Cutting a C₂₂H₁₆ cation with four hexagons into fragments: lower bounds in the Hubbard model

The neutral parent is C₂₂H₁₆, with the SMILES C=Cc1cccc2c1c(C=C)cc1ccc3ccccc3c12. Its 22 carbons, numbered in that order, have one π orbital each, and the 25 bonds are 1–2–…–11, 12–13–…–22, 3–8, 7–22, 9–12, 13–22 and 16–21. The Hamiltonian is H = −t Σ hᵢⱼ + U Σ nᵢ↑nᵢ↓, where hᵢⱼ = Σσ (c†ᵢσ cⱼσ + h.c.) hops along a bond. Here t = 1 and U = 6, so energies are in units of t.

We bound E₀, the lowest energy of this finite lattice model with 21 π electrons, using interacting pieces of at most six atoms.

Bounds are rounded outwards (lower ones down, upper ones up, after a tiny safety margin that can shift even round values). Gaps and percentages come from the printed numbers.

From above, the best determinant found gives −8.992 and a matrix-product state of bond dimension 300 gives E₀ ≤ −11.896, with a hopping energy of −19.8. For a lower bound, put xᵢ = nᵢ − 1 and qᵢ = xᵢ²/2. Since Σxᵢ = −1, the on-site terms equal 6Σqᵢ − 3, and any multiple μ(Σxᵢ + 1) can be subtracted. If H is cut into pieces, E₀ is at least the sum of their lowest eigenvalues, each taken over all electron numbers N and spins S (Anderson's bound).

Start with the bonds. Each term is shared equally among those of the 25 pieces that contain it. Here μ = −3. Like pieces share a row.

piece | how many | N, S | energy ≥
−h₁₂ + 6q₁ + 3q₂ + 3x₁ + (3/2)x₂ | 2 | 1, 1/2 | −1.001
−h₂₃ + 3q₂ + 2q₃ + (3/2)x₂ + x₃ | 10 | 2, 0 | −1.125
−h₃₈ + 2(q₃ + q₈) + x₃ + x₈ | 7 | 2, 0 | −1.237
−h₄₅ + 3(q₄ + q₅) + (3/2)(x₄ + x₅) | 6 | 1, 1/2 or 2, 0 | −1.001

So E₀ ≥ −2×1.001 − 10×1.125 − 7×1.237 − 6×1.001 = −27.917. The pieces' ground states disagree: ⟨q₂⟩ is 0.122 in {2, 3} but 0.250 in {1, 2} (the trial state has 0.066). Moving a little of a term to the piece where it contributes the higher energy raises the sum.

The next table tunes the shares, then adds a free-electron piece that spans the whole graph (its minimum is −Σ|one-electron levels|), and then lets overlapping pieces trade terms Sᵢ·Sⱼ, xᵢxⱼ and longer hops that cancel in the sum. Each entry has its own tuned μ. A piece that lies inside a larger one is dropped. A linking piece is a bond that those rings miss, with its neighbours if that makes at most six.

pieces | how many | atoms in each | equal | tuned | free piece | trades | gap/hopping energy | seconds
bonds | 25 | 2 | −27.75 | −27.52 | −22.88 | −22.88 | 55% | 2.9
stars (an atom and its neighbours) | 20 | 3–4 | −16.88 | −15.18 | −15.18 | −15.09 | 16% | 4.6
connected triples | 36 | 3 | −18.96 | −17.43 | −17.37 | −17.17 | 27% | 8.0
hexagons with linking pieces | 6 | 5–6 | −15.15 | −14.78 | −14.75 | −14.59 | 14% | 14
connected sets of four | 62 | 4 | −18.63 | −14.78 | −14.78 | −14.50 | 13% | 150
bonds with all their neighbours | 23 | 4–6 | −16.60 | −14.17 | −14.17 | −13.88 | 10% | 74

For the bonds with all their neighbours, the three steps remove 52%, 0% and 6% of the equal shares' gap. The connected sets of four end above the hexagons with linking pieces, although the latter have up to six atoms.

Here is a whole certificate on the hexagons with linking pieces, with the shares from the column “tuned” rounded. Here μ = −1.8, which leaves a constant of −1.2. A piece's slack is its mean in the trial state less its bound.

piece | copies | N, S | energy ≥ | slack
−(h₁₂ + h₂₃) − 0.4h₃₄ − 0.5h₃₈ + 6(q₁ + q₂) + 3.8q₃ + q₄ + q₈ + 1.8(x₁ + x₂) + x₃ + 0.2x₄ + 0.3x₈ | 1 | 5, 1/2 | −1.448 | 0.202
−0.6h₃₄ − 0.5h₃₈ − (h₄₅ + h₅₆ + h₆₇) − 0.4h₇₈ + 2.2q₃ + 5q₄ + 6(q₅ + q₆) + 2.5q₇ + 1.9q₈ + 0.8x₃ + 1.6x₄ + 1.8(x₅ + x₆) + x₇ + 0.5x₈ | 1 | 5, 1/2 | −2.374 | 0.336
−0.6h₇₈ − (h₇,₂₂ + h₁₂,₁₃) − 0.4h₈₉ − 0.7h₉,₁₂ − 0.5h₁₃,₂₂ + 3.5q₇ + 1.9q₈ + 2.1q₉ + 5.4q₁₂ + 3.3q₁₃ + 3.2q₂₂ + 0.8(x₇ + x₉) + 0.6x₈ + 1.7x₁₂ + 0.7(x₁₃ + x₂₂) | 1 | 5, 1/2 | −2.512 | 0.837
−0.6h₈₉ − (h₉,₁₀ + h₁₀,₁₁) − 0.3h₉,₁₂ + 1.2q₈ + 3.9q₉ + 6(q₁₀ + q₁₁) + 0.6q₁₂ + 0.4x₈ + x₉ + 1.8(x₁₀ + x₁₁) + 0.1x₁₂ | 1 | 5, 1/2 | −1.488 | 0.260
−(h₁₃,₁₄ + h₁₄,₁₅ + h₁₅,₁₆ + h₂₁,₂₂) − 0.5h₁₃,₂₂ − 0.6h₁₆,₂₁ + 2.7q₁₃ + 6(q₁₄ + q₁₅) + 3q₁₆ + 3.7q₂₁ + 2.8q₂₂ + 1.1(x₁₃ + x₂₂) + 1.8(x₁₄ + x₁₅) + x₁₆ + 0.9x₂₁ | 1 | 6, 0 | −3.004 | 0.891
−(h₁₆,₁₇ + h₁₇,₁₈ + h₁₈,₁₉ + h₁₉,₂₀ + h₂₀,₂₁) − 0.4h₁₆,₂₁ + 3q₁₆ + 6(q₁₇ + q₁₈ + q₁₉ + q₂₀) + 2.3q₂₁ + 0.8x₁₆ + 1.8(x₁₇ + x₁₈ + x₁₉ + x₂₀) + 0.9x₂₁ | 1 | 6, 0 | −2.790 | 0.393

So E₀ ≥ −1.2 − 1.448 − 2.374 − 2.512 − 1.488 − 3.004 − 2.790 = −14.816. The slacks add up to 2.919, which is this certificate's gap up to rounding, and 31% of that lies in the piece on {13, 14, 15, 16, 21, 22}. The best entry in the table of all the cuts gives −13.88 ≤ E₀ ≤ −11.896.